A sum of squares for two coupled anharmonic coordinates

(a) A particle in two dimensions has H = −∇² + V with V = 4x⁴ + y⁴/2 + 9xy + 2y² (ħ²/2m = 1). E₀ is its lowest energy. Enclose E₀ between a sum of squares and a Gaussian.
(b) As in (a), with V = 4x⁴ + 2y⁴ + 9xy + 2y².
(c) As in (a), with V = 4x⁴ + 9y⁴ + 9xy + 2y².

Bounds are rounded outwards (lower ones down, upper ones up). Gaps and percentages come from the rounded numbers as printed.

(a) For any real vector field W, H = ΣAᵢ†Aᵢ + U with Aᵢ = ∂ᵢ + Wᵢ and U = V + div W − |W|². So E₀ ≥ min U.

W = (2x + 4y/3, 4x/3 + 4y/3) has div W = 10/3 and |W|² = 52x²/9 + 80xy/9 + 32y²/9, so
  U = 4x⁴ + y⁴/2 − 52x²/9 + xy/9 − 14y²/9 + 10/3
    = 4(x² − y²/32 − 13/18)² + (127/256)(y² − 2000/1143)² + (1/4)(xy + 2/9)² − 325/1143
and E₀ ≥ −325/1143 > −0.29.

Upper bound. Let ψ² be Gaussian with covariance C = [[α, κ], [κ, β]] and mean 0, so that its kinetic energy is tr C⁻¹/4. Here ⟨V⟩ = 12α² + 3β²/2 + 9κ + 2β. With α = 1/3, β = 2/3 and κ = −1/3, E₀ ≤ (3/2 + 3/4) + (4/3 + 2/3 − 3 + 4/3) = 31/12 < 2.59.

So −0.29 ≤ E₀ ≤ 2.59, a gap of 54% of the zero-point energy (5.36). Numerically (uncertified) E₀ ≈ 2.166. On the same scale the lower bound misses it by 46%, and the upper by 7.9%.

(b) W = (x, y) has div W = 2 and |W|² = x² + y², so
  U = 4x⁴ + 2y⁴ − x² + 9xy + y² + 2
    = 4(x² − 3y²/8 − 3/8)² + (23/16)(y² − 17/23)² + 3(xy + 5/6)² + 2(x + y)² − 395/276
and E₀ ≥ −395/276 > −1.44.

W = (5x/3 + 4y/3, 4x/3 + 5y/3) has div W = 10/3 and |W|² = 41x²/9 + 80xy/9 + 41y²/9, so
  U = 4x⁴ + 2y⁴ − 41x²/9 + xy/9 − 23y²/9 + 10/3
    = 4(x² − y²/24 − 41/72)² + (287/144)(y² − 593/861)² + (1/3)(xy + 1/6)² + 3725/3444
and E₀ ≥ 3725/3444 > 1.08.

Upper bound. Here ⟨V⟩ = 12α² + 6β² + 9κ + 2β. With α = 3/10, β = 3/10 and κ = −3/20, E₀ ≤ (10/9 + 10/9) + (27/25 + 27/50 − 27/20 + 3/5) = 2783/900 < 3.10.

So 1.08 ≤ E₀ ≤ 3.10, a gap of 41% of the zero-point energy (4.97). Numerically (uncertified) E₀ ≈ 2.922. On the same scale the lower bounds −1.44 and 1.08 miss it by 88% and 37%, and the upper by 3.6%.

(c) W = (x, y) has div W = 2 and |W|² = x² + y², so
  U = 4x⁴ + 9y⁴ − x² + 9xy + y² + 2
    = 4(x² − y²/8 − 1/2)² + (143/16)(y² − 4/13)² + (xy + 1/2)² + 3(x + 4y/3)² + 2y²/3 − 5/52
and E₀ ≥ −5/52 > −0.10.

W = (5x/3 + y, x + 8y/3) has div W = 13/3 and |W|² = 34x²/9 + 26xy/3 + 73y²/9, so
  U = 4x⁴ + 9y⁴ − 34x²/9 + xy/3 − 55y²/9 + 13/3
    = 4(x² − y²/16 − 17/36)² + (575/64)(y² − 76/207)² + (1/2)(xy + 1/3)² + y²/4 + 2701/1242
and E₀ ≥ 2701/1242 > 2.17.

Upper bound. Here ⟨V⟩ = 12α² + 27β² + 9κ + 2β. With α = 1/4, β = 1/6 and κ = −1/15, E₀ ≤ (75/67 + 225/134) + (3/4 + 3/4 − 3/5 + 1/3) = 4052/1005 < 4.04.

So 2.17 ≤ E₀ ≤ 4.04, a gap of 37% of the zero-point energy (5.07). Numerically (uncertified) E₀ ≈ 3.919. On the same scale the lower bounds −0.10 and 2.17 miss it by 79% and 34%, and the upper by 2.4%.